The magnetization curve of a spin-(2, ½, ½) Heisenberg strip with three sites, one triangle and one hexagon per cell

Each cell n ∈ ℤ has spins aₙ, bₙ and cₙ of lengths 2, ½ and ½ (ħ = 1), and

H = H₀ − h Sᶻ_total, with H₀ = Σₙ [aₙ·bₙ + aₙ·cₙ + aₙ·bₙ₊₁ + bₙ·cₙ + cₙ·aₙ₊₂].

Bound M, the ground state's Sᶻ per cell, for h ≥ 0.

Bounds on energies, M and h are rounded outwards (lower ones down, upper ones up). Widths come from the printed bounds.

Let e(h) be the ground-state energy per cell. At h = 3.5, the translates of

K = 0.6 a₂·b₂ + 0.4 a₃·b₃ + a₂·c₂ + a₂·b₃ + b₂·c₂ + c₁·a₃ − 2.1 aᶻ₂ − 1.4 aᶻ₃ − 0.7 bᶻ₂ − 2.8 bᶻ₃ − 2 cᶻ₁ − 1.5 cᶻ₂

add up to H. The lowest sectors of K begin at −8.919 for total Sᶻ = 2 (48 states), −9.014 for 3 (32), −8.689 for 4 (17) and −7.876 for 5 (6). So e(3.5) ≥ −9.014.

Below, L ≤ e comes in the same way from clusters of up to eight spins, with optimized weights. These are separate certificates, which are not printed, and L(3.5) = −8.729 improves on the bound from K. A matrix-product state with ⟨H₀⟩ ≤ ε and magnetization m (both rounded safely) gives e ≤ U = ε − hm, rounded up. Reversing all spins shows that M ≥ 0 for h > 0. A ground state at h is a trial state at h′, so (h′ − h)M ≤ U(h) − L(h′), and the best h′ on each side gives the last column. A cluster certificate proves M = 3 for h > 6.001.

h | ε | m | U | L | proved M
0 | −4.6473 | 1 | −4.6473 | −4.734 | within ±1.14
0.5 | −4.6473 | 1 | −5.1473 | −5.268 | 0.82 to 1.18
1 | −4.6473 | 1 | −5.6473 | −5.809 | 0.91 to 1.23
1.5 | −4.6473 | 1 | −6.1473 | −6.36 | 0.94 to 1.30
2 | −4.6473 | 1 | −6.6473 | −6.921 | 0.95 to 1.39
2.5 | −4.6473 | 1 | −7.1473 | −7.496 | 0.96 to 1.56
3 | −4.0038 | 1.2298 | −7.6932 | −8.09 | 0.98 to 1.77
3.5 | −3.1702 | 1.4863 | −8.3722 | −8.729 | 1.03 to 1.97
4 | −2.203 | 1.7442 | −9.1798 | −9.481 | 1.12 to 2.18
4.5 | −1.0855 | 2.007 | −10.117 | −10.34 | 1.38 to 2.38
5 | 0.1837 | 2.2743 | −11.1878 | −11.356 | 1.70 to 2.57
5.5 | 1.6225 | 2.548 | −12.3915 | −12.49 | 2.07 to 2.72
6 | 4.25001 | 3 | −13.74999 | −13.75001 | 2.51 to 3
6.5 | 4.25 | 3 | −15.25 | −15.25 | 3

The trial states stay at m ≈ 1 (1/3 of saturation) from h = 0 to 2.5, but with U − L up to 0.3487 there, M is held only loosely. The trial state at h = 0 has, averaged over n, ⟨aᶻₙ⟩ = 1.761, ⟨bᶻₙ⟩ = −0.379, ⟨cᶻₙ⟩ = −0.382, ⟨aₙ·bₙ⟩ = −1.182, ⟨aₙ·cₙ⟩ = −1.177, ⟨aₙ·bₙ₊₁⟩ = −1.240, ⟨bₙ·cₙ⟩ = 0.191 and ⟨cₙ·aₙ₊₂⟩ = −1.239.

At h = 1.5, the rows 0 and 3.5 give (−4.734 + 6.1473)/1.5 ≤ M ≤ (−6.1473 + 8.729)/2. That interval depends on the cluster (a run of sites in the order a₁, b₁, c₁, a₂, …) as follows. The row c₁…b₃ beats the −9.014 of K on the same cluster, because K has simple weights in place of the optimal ones.

best of up to three clusters of each length, by the sum of both L | L(0) | L(3.5) | M(1.5) | width, as a part of saturation | time
c₁…b₃ | −5.219 | −8.994 | 0.61 to 1.43 | 27% | 0.1 s
a₁…a₃ | −4.754 | −8.899 | 0.92 to 1.38 | 15% | 0.8 s
first table (up to 8 spins) | −4.734 | −8.729 | 0.94 to 1.30 | 12% | 2 s

The rounded table can't prove an exactly flat plateau, but it limits how wide one can be. A state of magnetization M has ⟨H₀⟩ ≥ L + hM for every row of the first table. To be a ground state it must lie at or below every trial energy, which is possible only between the fields listed here for chosen values of M.

M | ⟨H₀⟩ ≥ | lowest h | highest h
0 | −4.734 | 0 | (−4.6473 + 4.734)/1 ≤ 0.09
1 | −4.734 | 0 | (−4.0038 + 4.734)/(1.2298 − 1) ≤ 3.18
2 | −1.34 | (−1.34 + 3.1702)/(2 − 1.4863) ≥ 3.56 | (1.6225 + 1.34)/(2.548 − 2) ≤ 5.41